Bounds on the spin states of a linear trimer of face-sharing t₂g ions with two electrons

The cluster has nine orbitals and two electrons, with model parameters in eV:
- ions A and C: orbitals a, e and e′ at ε = 0, with a raised by 1; U = 3, J = 0.7
- ion B: orbitals a, e and e′ at ε = −2, with a raised by 1; U = 3, J = 0.7
Each atom has Σ εᵢnᵢ + U Σ nᵢ↑nᵢ↓, plus Kanamori's (U − 5J/2)nᵢnⱼ − 2J Sᵢ·Sⱼ + J(c†ᵢ↑c†ᵢ↓cⱼ↓cⱼ↑ + h.c.) for each pair of its orbitals. The hopping −t Σσ (c†ᵢσ cⱼσ + h.c.) has t = 1.4 for A(a)–B(a) and B(a)–C(a); t = −0.35 for A(e)–B(e), A(e′)–B(e′), B(e)–C(e) and B(e′)–C(e′).

E(S) is this finite model's lowest energy with total spin S, measured from −3.1 eV, the rounded minimum without hopping. Which spin is lowest, and how much of the Hilbert space does a proof need?

Bounds are rounded outwards (lower ones down, upper ones up, after a tiny safety margin that can shift even round values). Unless stated otherwise, differences and percentages come from the printed numbers, and those marked ≤ are rounded up.

Write n(s) for an atom with n electrons and spin s. The atomic multiplets used below are
- A and C: 0(0) at 0; 1(1/2) at 0 and 1; 2(1) at 1.9; 2(0) at 2.3, 3.166 and 5.534
- B: 0(0) at 0; 1(1/2) at −2 and −1; 2(1) at −2.1; 2(0) at −1.7, −0.834 and 1.534

Sort the states of spin S into classes by the multiplet on each atom, merging classes that differ by a symmetry of the bond pattern. If a state's parts have lengths xₖ, then ⟨H⟩ ≥ Σ fₖxₖ² − 2Σ τₖₗxₖxₗ, where fₖ is class k's atomic energy and τₖₗ, for l < k, is the norm of the hopping between two classes. So this comparison matrix's lowest eigenvalue bounds E(S) from below. H also conserves the parity of the electron count in each of {A(a), B(a), C(a)}, {A(e), B(e), C(e)} and {A(e′), B(e′), C(e′)}, so each parity sector can have its own matrix, and E(S) is at least the least of their bounds. Numerically a lowest state lies in (even, even, even) for S = 0 and (odd, even, odd) for S = 1. There the matrix has 10 classes for S = 0 and five classes for S = 1.

class | A B C | f | τ to earlier rows, S = 0 | τ to earlier rows, S = 1 | x² at the bound, S = 1 | true weight
1 | 0(0) 2(1) 0(0) | 1 | no such state | – | 0.585 | 0.585
2 | 1(1/2) 1(1/2) 0(0) | 1.1 | – | no such state | – | –
3 | 0(0) 2(0) 0(0) | 1.4 | 0.700 to 2 | no such state | – | –
4 | 1(1/2) 1(1/2) 0(0) | −1 + 3.1 = 2.1 | no such state | 0.495 to 1 | 0.060 | 0.060
5 | 1(1/2) 1(1/2) 0(0) | 1 − 2 + 3.1 = 2.1 | no such state | 1.98 to 1 | 0.333 | 0.333
6 | 0(0) 2(0) 0(0) | 2.266 | 0.616 to 2 | no such state | – | –
7 | 1(1/2) 0(0) 1(1/2) | 3.1 | 0.495 to 2 | no such state | – | –
8 | 1(1/2) 1(1/2) 0(0) | 3.1 | 1.33 to 6 | no such state | – | –
9 | 1(1/2) 0(0) 1(1/2) | 4.1 | no such state | 1.40 to 4, 0.350 to 5 | 0.013 | 0.013
10 | 0(0) 2(0) 0(0) | 4.634 | 0.332 to 2, 2.46 to 8 | no such state | – | –
11 | 2(1) 0(0) 0(0) | 5 | no such state | 1.40 to 4, 0.350 to 5 | 0.009 | 0.009
12 | 1(1/2) 0(0) 1(1/2) | 5.1 | 1.98 to 8 | no such state | – | –
13 | 2(0) 0(0) 0(0) | 5.4 | 0.495 to 2 | no such state | – | –
14 | 2(0) 0(0) 0(0) | 6.266 | 0.436 to 2, 0.940 to 8 | no such state | – | –
15 | 2(0) 0(0) 0(0) | 8.634 | 0.235 to 2, 1.74 to 8 | no such state | – | –

With their entries unrounded, the matrices' lowest eigenvalues are at least −0.3644 and −0.6523. Next, keep all states below a cut in f. Alone they give an upper bound. Keeping their coupling to the rest, whose own block is replaced by floors from its comparison matrix, gives a lower bound. For S = 1 the cuts keep 1, 19 and 36 of 36 states. The last row is a verified diagonalization, and the others took 0.1 s in all.

method | E(0) | E(1)
classes by charge alone | ≥ −2.275 | ≥ −2.045
classes by multiplet | ≥ −0.365 | ≥ −0.653
classes by multiplet and parity | ≥ −0.365 | ≥ −0.653
cut at 1 eV | ≥ −0.365 | [−0.653, 0.001]
cut at 3 eV | [−0.365, 0.204] | [−0.653, −0.563]
cut at 6 eV | [−0.160, 0.104] | [−0.653, −0.652]
all states | [−0.1592, −0.1591] | [−0.6523, −0.6522]

For S = 1 the multiplet bound in the sector shown is tight to 10⁻⁶ eV before rounding. The ground state is a triplet, and the singlet is 493.0 to 493.2 meV higher. Given its upper bound, the rows down to classes by multiplet already exclude the other spin shown.

With every hopping scaled, the bound by multiplet and parity and a numerical eigenvector give these brackets.

factor | E(0) | E(1) | width/|E(1)|
0.25 | [0.989, 1.011] | [−0.02738, −0.02737] | ≤0.04%
0.5 | [0.753, 0.841] | [−0.10465, −0.10464] | ≤0.01%
1.5 | [−2.184, −2.016] | [−1.76350, −1.76349] | ≤0.01%
2 | [−4.110, −3.932] | [−2.91539, −2.91538] | ≤0.01%